A stack of four layers of electrons and holes

Fermions with the Coulomb interaction fill parallel planes, each with density 1/(πr_s²) and a neutralizing background in that plane, with no tunnelling. In Hartree units, we bound the ground-state energy per particle, ε, for d = 1, 3 and 5.

Layer | Height z | Charge | r_s | Flavours | Principal masses
1 | 0 | −1 | 3 | 2 | 1, 5
2 | d | −1 | 1.5 | 6 | 2, 10
3 | 3d | −1 | 2 | 1 | 5
4 | 4d | 1 | 2 | 6 | 0.5

Bounds on ε are rounded outwards (lower ones down, upper ones up). Gaps and the trial's gain come from the printed numbers.

A layer with ν flavours has kinetic energy at least t = 1/(ν m r_s²), and its Fermi sea has the exchange energy −8/(3π√ν r_s), with m the masses' geometric mean and exchange reduced by the ellipse. From above, each layer is independently a sea, a polarized sea or a crystal (a polarized determinant of Gaussians on a triangular lattice). Let x be its share of the particles.

Layer | Share x | t | Exchange | Best state | Kinetic | Potential
1 | 4/38 | 0.0248 | −0.192 | polarized | 0.0497 | −0.2719
2 | 16/38 | 0.0166 | −0.222 | polarized | 0.0994 | −0.5438
3 | 9/38 | 0.0500 | −0.424 | crystal | 0.0866 | −0.4871
4 | 9/38 | 0.0833 | −0.173 | sea | 0.0833 | −0.1733
So Σxt = 0.0412 and ε ≤ −0.326.

From below (Onsager, Lieb–Narnhofer), smear each charge of layer i, and its background, over a ball of radius Rᵢ, and let zᵢⱼ be the layers' distances. By Newton's theorem that can only lower repulsion, and leaves attraction alone if Rᵢ + Rⱼ ≤ zᵢⱼ. The smeared energy is positive, once the self-energies 3x/(5R) are added. A sheet's potential is −2πn|z|, so unsmearing the backgrounds costs xᵢ⟨|zᵢⱼ + h − h′| − zᵢⱼ⟩/r_s,j² for each ordered pair of layers, h and h′ being heights in their balls. Within a layer that's 18xR/(35r_s²). For hollow shells 3/5 and 18/35 become 1/2 and 2/3.

d = 1 | 1 | 2 | 3 | 4
R | 1.7 | 1.51 | 0.5 | 0.5
R/r_s | 0.57 | 1.0 | 0.25 | 0.25
self-energy | 0.0372 | 0.1673 | 0.2842 | 0.2842
own background | 0.0102 | 0.1453 | 0.0152 | 0.0152
Opposite charges about touch for 3–4 (0.5 + 0.5 ≤ 1). The overlap 1–2 (1.7 + 1.51 > 1) costs 0.0164. The remaining overlap 2–3 costs less than 0.0001. So ε ≥ 0.0412 − 0.7729 − 0.1859 − 0.0165, which certifies −0.935.

d = 3 | 1 | 2 | 3 | 4
R | 2.8 | 1.61 | 1.5 | 1.5
R/r_s | 0.93 | 1.1 | 0.75 | 0.75
self-energy | 0.0226 | 0.1569 | 0.0947 | 0.0947
own background | 0.0168 | 0.1549 | 0.0457 | 0.0457
Opposite charges about touch for 3–4 (1.5 + 1.5 ≤ 3). The overlap 1–2 (2.8 + 1.61 > 3) costs 0.0008. So ε ≥ 0.0412 − 0.3689 − 0.2631 − 0.0008, which certifies −0.592.

d = 5 | 1 | 2 | 3 | 4
R | 3.24 | 1.62 | 2.16 | 2.16
R/r_s | 1.1 | 1.1 | 1.1 | 1.1
self-energy | 0.0195 | 0.1559 | 0.0658 | 0.0658
own background | 0.0195 | 0.1559 | 0.0658 | 0.0658
No two layers' balls overlap. So ε ≥ 0.0412 − 0.3070 − 0.3070, which certifies −0.573.

ε ≥ | d = 1 | d = 3 | d = 5
equal shells | −1.065 (R = 0.5) | −0.610 (R = 1.5) | −0.610 (R = 1.54)
unequal shells | −0.865 | −0.601 | −0.597
unequal balls | −0.935 | −0.592 | −0.573
best gap/0.367, the trial's gain over Σxt | 147% | 72% | 67%